A quantum dot of eleven unit cubes in three layers

Layer 1:
· · · ·
· · · ·
A B · ·

Layer 2:
· · C D
· · E F
G H I J

Layer 3:
· · · ·
· · · ·
· K · ·

Layers are stacked along z, with x to the right and y up the page. Bound the lowest eigenvalue λ of the continuum −∇² in the union of A to K, with ψ = 0 on its surface. Is the seven-point finite-difference eigenvalue a bound here?

Bounds are rounded outwards (lower ones down, upper ones up). Gaps come from the printed bounds.

Enlarging the dot lowers λ, so the enclosing 4×3×3 box gives λ ≥ π²(1/16 + 1/9 + 1/9) ≥ 2.810. The ball of the same volume 11, with a radius just under 1.3797, lies lower too (Faber–Krahn), so λ ≥ π²/1.3797² ≥ 5.184. Along a wall-to-wall chord of length ℓ, the kinetic energy is at least π²/ℓ² per unit probability. Summed over the axis-parallel chords through a point, 1/ℓ² is 1/16 + 1/9 + 1 = 169/144 in H, I and J; 1/16 + 1/4 + 1 = 21/16 in G; 1/9 + 1/4 + 1 = 49/36 in B, C, D, E and F; 1/4 + 1/4 + 1 = 3/2 in A; 1/9 + 1 + 1 = 19/9 in K. So λ ≥ 169π²/144 ≥ 11.58.

A plane section, which costs at least its own lowest level (certified separately), can replace two of the chords. Each cube then pays for its section and for the chord normal to it.

normal | sections and their lower bounds | a cheapest cube | λ ≥
x | BHK, CEI, DFJ 10.96; AG 12.33 | H: 10.96 + π²/16 | 11.57
y | ABGHIJK 4.30; CD, EF 12.33 | I: 4.30 + π²/9 | 5.39
z | CDEFGHIJ 3.47; AB 12.33; K 19.73 | H: 3.47 + π²/9 | 4.56

The inscribed 2×3×1 box CDEFIJ gives λ ≤ 49π²/36 ≤ 13.44. A better trial state mixes the normalized ground states of two boxes, each extended by zero: u₁ on CDEFIJ (2×3×1, level 13.44) and u₂ on GHIJ (4×1×1, level 20.36). Where they overlap, (∫uᵢuⱼ, ∫∇uᵢ·∇uⱼ) is (0.214, 2.49) for u₁u₂. These are rounded to the safe side, and ψ = 50u₁ + 3u₂ has ∫ψ² ≥ 2573.2 and ∫|∇ψ|² ≤ 34530.24, so λ ≤ 13.42.

Hersch's method gives each shared face its own number p, and adds p∫ψ² over that face to the energy on one side and −p∫ψ² on the other, which changes nothing in total. Each cube then separates into intervals with these Robin coefficients at their ends (∞ at walls), and λ is at least the lowest cube's level. The table gives each interval's two coefficients and its ground state, with rounded constants and coordinates measured within the cube, and adds up the exact levels, each rounded down.

cube | x ends: ground state | y | z | level ≥
A | (∞, −0.6): sin(1.05x) | (∞, ∞): sin(πy) | (∞, −0.2): sin(1.43z) | 1.10 + 9.86 + 2.05 = 13.01
B | (0.6, ∞): sin(1.88(1−x)) | (∞, ∞): sin(πy) | (∞, −1.1): sinh(0.553z) | 3.53 + 9.86 − 0.31 = 13.08
C | (∞, 0): sin(πx/2) | (−0.7, ∞): sin(0.921(1−y)) | (∞, ∞): sin(πz) | 2.46 + 0.84 + 9.86 = 13.16
D | (0, ∞): cos(πx/2) | (−0.7, ∞): sin(0.921(1−y)) | (∞, ∞): sin(πz) | 2.46 + 0.84 + 9.86 = 13.16
E | (∞, 0.2): sin(1.69x) | (−0.2, 0.7): cos(0.555y + 0.35) | (∞, ∞): sin(πz) | 2.85 + 0.30 + 9.86 = 13.01
F | (−0.2, ∞): sin(1.43(1−x)) | (0.6, 0.7): cos(1.08y − 0.51) | (∞, ∞): sin(πz) | 2.05 + 1.16 + 9.86 = 13.07
G | (∞, −0.9): sin(0.542x) | (∞, ∞): sin(πy) | (0.2, ∞): sin(1.69(1−z)) | 0.29 + 9.86 + 2.85 = 13.00
H | (0.9, −0.1): cos(0.746x − 0.88) | (∞, ∞): sin(πy) | (1.1, 2.6): sin(1.61(1−z) + 0.56) | 0.55 + 9.86 + 2.60 = 13.01
I | (0.1, 0.2): cos(0.539x − 0.18) | (∞, 0.2): sin(1.69y) | (∞, ∞): sin(πz) | 0.29 + 2.85 + 9.86 = 13.00
J | (−0.2, ∞): sin(1.43(1−x)) | (∞, −0.6): sin(1.05y) | (∞, ∞): sin(πz) | 2.05 + 1.10 + 9.86 = 13.01
K | (∞, ∞): sin(πx) | (∞, ∞): sin(πy) | (−2.6, ∞): sinh(2.57(1−z)) | 9.86 + 9.86 − 6.61 = 13.11

Hence λ ≥ 13.00, set by G and I, which beats the planes' 11.57. Subdividing tightens this. Each row below uses the optimal p on its grid for the lower bound, and Rayleigh–Ritz with piecewise triquadratic functions for the upper one. Graded parts grow as 1:3:5 from both ends.

parts per side | numbers p | functions | lower | upper | gap/upper | time
1 | 13 | 27 | 13.05 | 13.49 | 3.3% | 10 ms
2 equal | 184 | 423 | 13.18 | 13.40 | 1.6% | 40 ms
4 equal | 1792 | 4431 | 13.264 | 13.322 | 0.44% | 0.4 s
4 graded | 1792 | 4431 | 13.278 | 13.327 | 0.37% | 0.5 s
6 graded | 6408 | 16247 | 13.295 | 13.316 | 0.16% | 2.6 s

On a box, the seven-point Laplacian always underestimates λ. On this region it gives, in floating point:

spacing | inner points | eigenvalue | verdict
1/2 | 27 | 11.376 | too low
1/3 | 146 | 12.434 | too low
1/4 | 423 | 12.821 | too low
1/6 | 1715 | 13.099 | too low
1/8 | 4431 | 13.196 | too low

So it is not an upper bound, and these grids don't refute it as a lower one.